The transverse-field Ising model on a polyhedron of 4 triangles and 4 quadrilaterals, at Γ = 3

With Pauli matrices on 8 sites, H = C − Γ Σ Xᵢ and C = Σ J ZᵢZⱼ over 14 bonds:
J = −1 on 1–2, 1–7, 1–8, 2–3, 2–4, 3–4, 3–5, 3–8, 4–5, 4–7, 5–6, 6–7, 6–8, 7–8
Bound the lowest energy E₀.

Bounds are rounded outwards (lower ones down, upper ones up), and the values g(b) are rounded down before they are summed. Errors come from the printed bounds.

C is least, −14, in 2 configurations, such as all up. So −14 − 8×3 = −38 ≤ E₀ ≤ −24, the energy with every X = 1. Give each site half of its bonds' energy, of size at most ½Σ|J|. Xᵢ anticommutes with that, so E₀ ≥ −4×√(3² + 1.5²) − 4×√(3² + 2²) ≥ −27.839.

No off-diagonal element is positive, so E₀ ≥ min Hψ/ψ over configurations, for any ψ > 0 (Barta). Take ψ = r^(C/2) with r = 0.841. If flipping site i raises C by 2bᵢ, then Hψ/ψ = Σ g(bᵢ) with g(b) = −b/2 − 3×0.841ᵇ, which is at least −3.501 at b = 4, −3.285 at 3, −3.122 at 2, −3.023 at 1, −3 at 0, −3.068 at −1, −3.242 at −2, −3.544 at −3, −3.998 at −4. The worst configuration at each value of C:
C | configurations | down spins of the worst | Hψ/ψ
−14 | 2 | {} | 4g(4) + 4g(3) ≥ −27.144
−8 | 8 | {1} | 2g(4) + 2g(3) + 2g(2) + g(1) + g(−3) ≥ −26.383
−6 | 14 | {3} | g(4) + 2g(3) + 2g(2) + 2g(1) + g(−4) ≥ −26.359
−4 | 24 | {2,3} | g(4) + g(3) + g(2) + 2g(1) + g(0) + g(−1) + g(−2) ≥ −25.264
−2 | 48 | {2,5} | 2g(4) + 2g(1) + 2g(0) + 2g(−3) ≥ −26.136
0 | 56 | {1,3} | g(3) + 2g(2) + g(1) + g(0) + g(−1) + g(−3) + g(−4) ≥ −26.162
2 | 46 | {3,7} | 4g(1) + 2g(0) + 2g(−4) ≥ −26.088
4 | 40 | {1,3,4} | g(3) + 2g(0) + g(−1) + 2g(−2) + 2g(−3) ≥ −25.925
6 | 16 | {1,3,6} | g(2) + g(0) + 2g(−1) + g(−2) + 2g(−3) + g(−4) ≥ −26.586
10 | 2 | {1,3,4,6} | 4g(−2) + 4g(−3) ≥ −27.144
So Barta's bound is E₀ ≥ −27.144.

The eigenvector certifies −25.54448 ≤ E₀ ≤ −25.54447. It has mean X ≈ 0.91, and weight ≈ 0.12 on the 2 minima of C. Optimized Barta and Rayleigh bounds, with sizes counted after symmetry, and errors from that upper end relative to the 1.54447 that it gains below −24:
  log ψ ∝ C (1 parameter): −27.141 (103%) and −25.478 (4.3%)
  a weight per bond (4 parameters): −26.763 (79%) and −25.478 (4.3%)
  + ZᵢZⱼ at distance 2 (7 parameters): −26.014 (30%) and −25.5406 (0.25%)
  + all ZᵢZⱼ (8 parameters): −25.775 (15%) and −25.5423 (0.14%)
  + any function of each bᵢ (11 parameters): −25.636 (5.9%) and −25.54401 (0.030%)
Minimizing ⟨H⟩ subject only to ⟨O†O⟩ ≥ 0 needs no enumeration. It gives −25.674 (8.4%; 26 moments) with O spanned by 1 and single Paulis, −25.674 (8.4%; 50 moments) with bond ZZ too and −25.5485 (0.26%; 257 moments, 0.2 s) with all bond strings.

The two simple lower bounds at other fields, each retuned:
Γ | anticommutation ≥ | r | Barta ≥ | E₀ ≤
0.25 | −14.15 | 0.43 | −14.12 | −14.07
1 | −16.16 | 0.634 | −15.67 | −15.17
10 | −81.24 | 0.9502 | −80.93 | −80.36